Heat-bath dynamics of the 5-state Potts chain

Each site of an infinite chain has one of the colours a, b, c, d, e. A configuration's weight has a factor 2 for each pair of equal neighbours. At rate 1 each site is redrawn given all the others. Bound the generator's gap Δ in equilibrium.

All bounds are rounded outwards (lower ones down, upper ones up). The percentage width comes from the printed bounds, as does the percentage after “at least”, which is rounded down.

Minus the generator is H = Σhᵢ, with projectors hᵢ = 1 − (conditional average over site i). In each context, with a dot for that site, the odds of a:b:c:d:e are
4:1:1:1:1 in a·a
2:2:1:1:1 in a·b b·a
2:1:2:1:1 in a·c c·a
2:1:1:2:1 in a·d d·a
2:1:1:1:2 in a·e e·a
1:4:1:1:1 in b·b
1:2:2:1:1 in b·c c·b
1:2:1:2:1 in b·d d·b
1:2:1:1:2 in b·e e·b
1:1:4:1:1 in c·c
1:1:2:2:1 in c·d d·c
1:1:2:1:2 in c·e e·c
1:1:1:4:1 in d·d
1:1:1:2:2 in d·e e·d
1:1:1:1:4 in e·e

Path coupling gives Δ ≥ κ if a one-site difference between two copies always heals faster, by κ, than it spreads. The difference heals at rate 1, and spreads at the total variation by which it shifts a neighbour's law. When the site beyond is a, b, c, d, e, that is:
difference | either side | worst total
a/b | 3/14, 3/14, 1/7, 1/7, 1/7 | 3/7
a/c | 3/14, 1/7, 3/14, 1/7, 1/7 | 3/7
a/d | 3/14, 1/7, 1/7, 3/14, 1/7 | 3/7
a/e | 3/14, 1/7, 1/7, 1/7, 3/14 | 3/7
b/c | 1/7, 3/14, 3/14, 1/7, 1/7 | 3/7
b/d | 1/7, 3/14, 1/7, 3/14, 1/7 | 3/7
b/e | 1/7, 3/14, 1/7, 1/7, 3/14 | 3/7
c/d | 1/7, 1/7, 3/14, 3/14, 1/7 | 3/7
c/e | 1/7, 1/7, 3/14, 1/7, 3/14 | 3/7
d/e | 1/7, 1/7, 1/7, 3/14, 3/14 | 3/7
So κ = 1 − 3/7 = 4/7.

H² is H plus anticommutators, and only nearby ones can be negative. They obey {hᵢ,hⱼ} ≥ −c(hᵢ + hⱼ), with c the largest canonical correlation below 1 between the two sites, given the rest. The leading cases, one for each nonzero value:
context | joint weights | c²
a··a | [[8,2,2,2,2], [2,2,1,1,1], [2,1,2,1,1], [2,1,1,2,1], [2,1,1,1,2]] | (49x − 1)³(196x − 9) = 0, x = 9/196
a··b | [[4,4,2,2,2], [1,4,1,1,1], [1,2,2,1,1], [1,2,1,2,1], [1,2,1,1,2]] | (49x − 1)²(153664x² − 9457x + 144) = 0, x = 0.0339
So c ≤ 3/14: H² ≥ (1 − 2c)H gives Δ ≥ 4/7.

The transfer matrix on a, b, c, d, e is [[2,1,1,1,1], [1,2,1,1,1], [1,1,2,1,1], [1,1,1,2,1], [1,1,1,1,2]]. From (x − 1)⁴(x − 6) = 0 its top eigenvalue is 6, with eigenvector (1, 1, 1, 1, 1). So P(a) = 1/5, P(b) = 1/5, P(c) = 1/5, P(d) = 1/5, P(e) = 1/5.

Upper bounds. A test function Σₓe^(ikx)uₓ gives Δ ≤ f/S, its Dirichlet form over its variance, per site. Below, [w] is 1 where the string w occurs and 0 elsewhere. S is the Fourier sum of the covariances at all distances. The best few distinct bounds from each length of string, with k the best multiple of π/2 or π/3 for each u:
u | mean | covariance at distance 0, 1, … | k | S | f | Δ ≤
[a] | 1/5 | 4/25, 2/75, 1/225 | 0 | 28/125 | 127/840 | 0.675
[aa] | 1/15 | 14/225, 4/225, 2/675 | 0 | 118/1125 | 34/315 | 425/413
[ab] | 1/30 | 29/900, −1/900, −1/5400 | 0 | 133/4500 | 241/5040 | 1.62
Optimizing u on 2, 3, 4 sites (20, 100, 500 parameters, 2 s) gives Δ ≤ 0.675, 0.675, 0.675 at k = 0.

Lower bounds. Let εₘ be the least nonzero level of m consecutive terms with the worst fixed boundary. Terms more than 1 apart commute, so their products are ≥ 0, and ‖h‖ ≤ 1. Squaring the block and adding its translates, as Knabe did, then gives Δ ≥ (mεₘ − 1)/(m − 1). Gosset and Mozgunov's weights j(m + 1 − j) on the terms give (25/18)(ε₃ − 3/10) at m = 3. A semidefinite program also finds a γ for which H² − γH splits into positive m-term pieces and positive distant products, so Δ ≥ γ.
m | largest matrix | εₘ ≥ | that boundary | Knabe | Gosset–Mozgunov | unknowns in the program | γ | seconds
2 | 25 | 11/14 | a…a | 4/7 | 4/7 | 250 | 0.649 | 0.3
3 | 125 | 0.7282 | a…a | 0.5923 | 0.594 | – | not run | 0.2

So 0.649 ≤ Δ ≤ 0.675, a width of 3.9% of the upper bound. The level ε₃ exceeds Δ by at least 7.8%.